A particle in a polyiamond of 42 triangles

·· ·· ·· ·· ·· ▲A ▼B ▲C ▼D ·· ··
·· ·· ▲E ·· ▲F ▼G ▲H ▼I ▲J ·· ··
·· ·· ▼K ▲L ▼M ▲N ▼O ▲P ▼Q ·· ··
·· ▼R ▲S ▼T ▲U ▼V ▲W ▼X ▲Y ▼Z ▲a
▼b ▲c ▼d ▲e ▼f ▲g ▼h ▲i ▼j ▲k ··
·· ▼l ·· ·· ·· ▼m ▲n ▼o ▲p ·· ··

These equilateral triangles of side 1 are joined along their common edges. Bound the lowest eigenvalue λ₁ of the continuum −∇² with hard walls. Which corners limit the accuracy?

Bounds are rounded outwards (lower ones down, upper ones up), and the tabulated levels μ are rounded down. Gaps come from the printed bounds.

The area is 21√3/2, so Faber–Krahn gives λ₁ ≥ 0.9990. Along the three lattice directions, chord lengths ℓ are at most (6, 5, 5) in T; (5, 5, 5) in U, V and f; (6, 5, 4) in L and M. Each chord costs at least π²/ℓ², |∇ψ|² is 2/3 of the three squared derivatives' sum, and no triangle, listed or not, has a smaller Σ1/ℓ² than the first, so λ₁ ≥ (2π²/3)(1/36 + 1/25 + 1/25) ≥ 0.7091.

Crouzeix–Raviart functions are linear on each triangle and match only at edge midpoints. Their lowest level μ obeys μu = 16u − 4s, where s sums u over the other edges of an edge's two triangles. By Collatz–Wielandt, the largest s/u for any positive u on the 50 inner edges bounds μ from below:

edge | u | s | s/u ≤
AB | 10 | 23 + 12 = 35 | 3.500
AG | 23 | 10 + 30 + 43 = 83 | 3.609
BC | 12 | 10 + 10 + 24 = 44 | 3.667
CD | 10 | 12 + 24 = 36 | 3.600
CI | 24 | 12 + 10 + 42 + 23 = 87 | 3.625
EK | 10 | 34 | 3.400
FG | 30 | 23 + 44 + 43 = 110 | 3.667
FM | 44 | 30 + 57 + 74 = 161 | 3.660
GH | 43 | 23 + 30 + 42 + 64 = 159 | 3.698
HI | 42 | 24 + 43 + 64 + 23 = 154 | 3.667
HO | 64 | 43 + 42 + 81 + 70 = 236 | 3.688
IJ | 23 | 24 + 42 + 18 = 84 | 3.653
JQ | 18 | 23 + 43 = 66 | 3.667
KL | 34 | 10 + 57 + 59 = 126 | 3.706
LM | 57 | 44 + 34 + 59 + 74 = 211 | 3.702
LT | 59 | 34 + 57 + 51 + 74 = 216 | 3.662
MN | 74 | 44 + 57 + 81 + 92 = 274 | 3.703
NO | 81 | 64 + 74 + 92 + 70 = 300 | 3.704
NV | 92 | 74 + 81 + 90 + 95 = 340 | 3.696
OP | 70 | 64 + 81 + 43 + 71 = 259 | 3.700
PQ | 43 | 18 + 70 + 71 = 159 | 3.698
PX | 71 | 70 + 43 + 85 + 64 = 262 | 3.691
RS | 23 | 51 + 33 = 84 | 3.653
ST | 51 | 59 + 23 + 33 + 74 = 189 | 3.706
Sd | 33 | 23 + 51 + 21 + 27 = 122 | 3.697
TU | 74 | 59 + 51 + 90 + 72 = 272 | 3.676
UV | 90 | 92 + 74 + 72 + 95 = 333 | 3.700
Uf | 72 | 74 + 90 + 43 + 60 = 267 | 3.709
VW | 95 | 92 + 90 + 85 + 85 = 352 | 3.706
WX | 85 | 71 + 95 + 85 + 64 = 315 | 3.706
Wh | 85 | 95 + 85 + 68 + 66 = 314 | 3.695
XY | 64 | 71 + 85 + 33 + 47 = 236 | 3.688
YZ | 33 | 64 + 47 + 9 = 120 | 3.637
Yj | 47 | 64 + 33 + 49 + 26 = 172 | 3.660
Za | 9 | 33 | 3.667
bc | 8 | 21 + 8 = 29 | 3.625
cd | 21 | 33 + 8 + 8 + 27 = 76 | 3.620
cl | 8 | 8 + 21 = 29 | 3.625
de | 27 | 33 + 21 + 43 = 97 | 3.593
ef | 43 | 72 + 27 + 60 = 159 | 3.698
fg | 60 | 72 + 43 + 68 + 39 = 222 | 3.700
gh | 68 | 85 + 60 + 39 + 66 = 250 | 3.677
gm | 39 | 60 + 68 + 16 = 144 | 3.693
hi | 66 | 85 + 68 + 49 + 41 = 243 | 3.682
ij | 49 | 47 + 66 + 41 + 26 = 180 | 3.674
io | 41 | 66 + 49 + 20 + 17 = 152 | 3.708
jk | 26 | 47 + 49 = 96 | 3.693
mn | 16 | 39 + 20 = 59 | 3.688
no | 20 | 41 + 16 + 17 = 74 | 3.700
op | 17 | 41 + 20 = 61 | 3.589

So μ ≥ 16 − 4×89/24 = 7/6, from Uf. Liu's bound 1/λ₁ ≤ 1/μ + (0.1893h)² allows for what such functions miss on triangles of side h. With h = 1 it gives λ₁ ≥ 1.119. From above, take a continuous piecewise linear ψ with these values on the lattice with h = 1/2, where dots lie on the wall:

                         ·   ·   ·   ·   ·
                       ·   2   3   1   ·
             ·       ·   4   6   4   ·
           ·   ·   ·   6  10   9   5   ·
         ·   1   ·   8  13  13  10   4   ·
           ·   3   9  15  17  14   7   ·
     ·   ·   ·   9  15  19  18  12   ·   ·   ·
       ·   2   7  13  18  19  16   9   3   1   ·
 ·   ·   ·   4   9  14  17  16  12   6   ·   ·   ·
   ·   0   2   4   7  10  13  11   7   2   ·
     ·   0   ·   ·   ·   6   8   6   ·   ·   ·
       ·   ·           ·   3   3   2   ·
         ·               ·   ·   ·   ·   ·

With Σψ² = 5769 and Σψψ′ = 15620 over neighbouring pairs, λ₁ ≤ 32(17307 − 15620)/(17307 + 15620) ≤ 1.640. On finer meshes, the same two methods give:

h | edges | μ | lower | upper | gap/upper | time
1/2 | 226 | 1.386 | 1.369 | 1.626 | 16% | 10 ms
1/4 | 956 | 1.448 | 1.443 | 1.542 | 6.4% | 20 ms
1/8 | 3928 | 1.4733 | 1.472 | 1.512 | 2.6% | 60 ms
1/16 | 15920 | 1.4838 | 1.483 | 1.500 | 1.1% | 0.7 s (also bounding λ₂ to λ₅)

The finest mesh also proves λ₂ ≥ ρ = 3.05. For a normalized trial state u of energy Λ < ρ and a field σ with div σ = −Λu, let η² = ∫|σ − ∇u|². Lehmann–Goerisch gives 1/λ₁ ≤ 1/Λ + ρη²/(Λ²(ρ − Λ)).

degree | triangles | η² | lower | upper Λ | gap/upper | time
2 | 168 | 0.0303 | 1.454 | 1.5126 | 3.9% | 10 ms
4 | 168 | 0.0079 | 1.481 | 1.497 | 1.1% | 20 ms
2 | 356, graded | 0.00393 | 1.4871 | 1.49485 | 0.52% | 20 ms
4 | 544, graded | 3.7×10⁻⁵ | 1.491397 | 1.491470 | 0.0049% | 60 ms

At a corner of angle θ, ψ grows as r to the power 180°/θ. With degree 4 and no grading, the small triangles that touch singular corners hold these shares of η²:

corner shared by | angle | exponent | share
PQXYZ | 300° | 3/5 | 35.8%
KLRST | 300° | 3/5 | 19.2%
EFKLM | 300° | 3/5 | 16.2%
ijkop | 300° | 3/5 | 12.0%
YZajk | 300° | 3/5 | 7.1%
efgm | 240° | 3/4 | 4.7%
RSbcd | 300° | 3/5 | 3.4%
CDIJ | 240° | 3/4 | 0.9%
the other six together | – | – | 0.4%

The rest of the mesh holds 0.3%.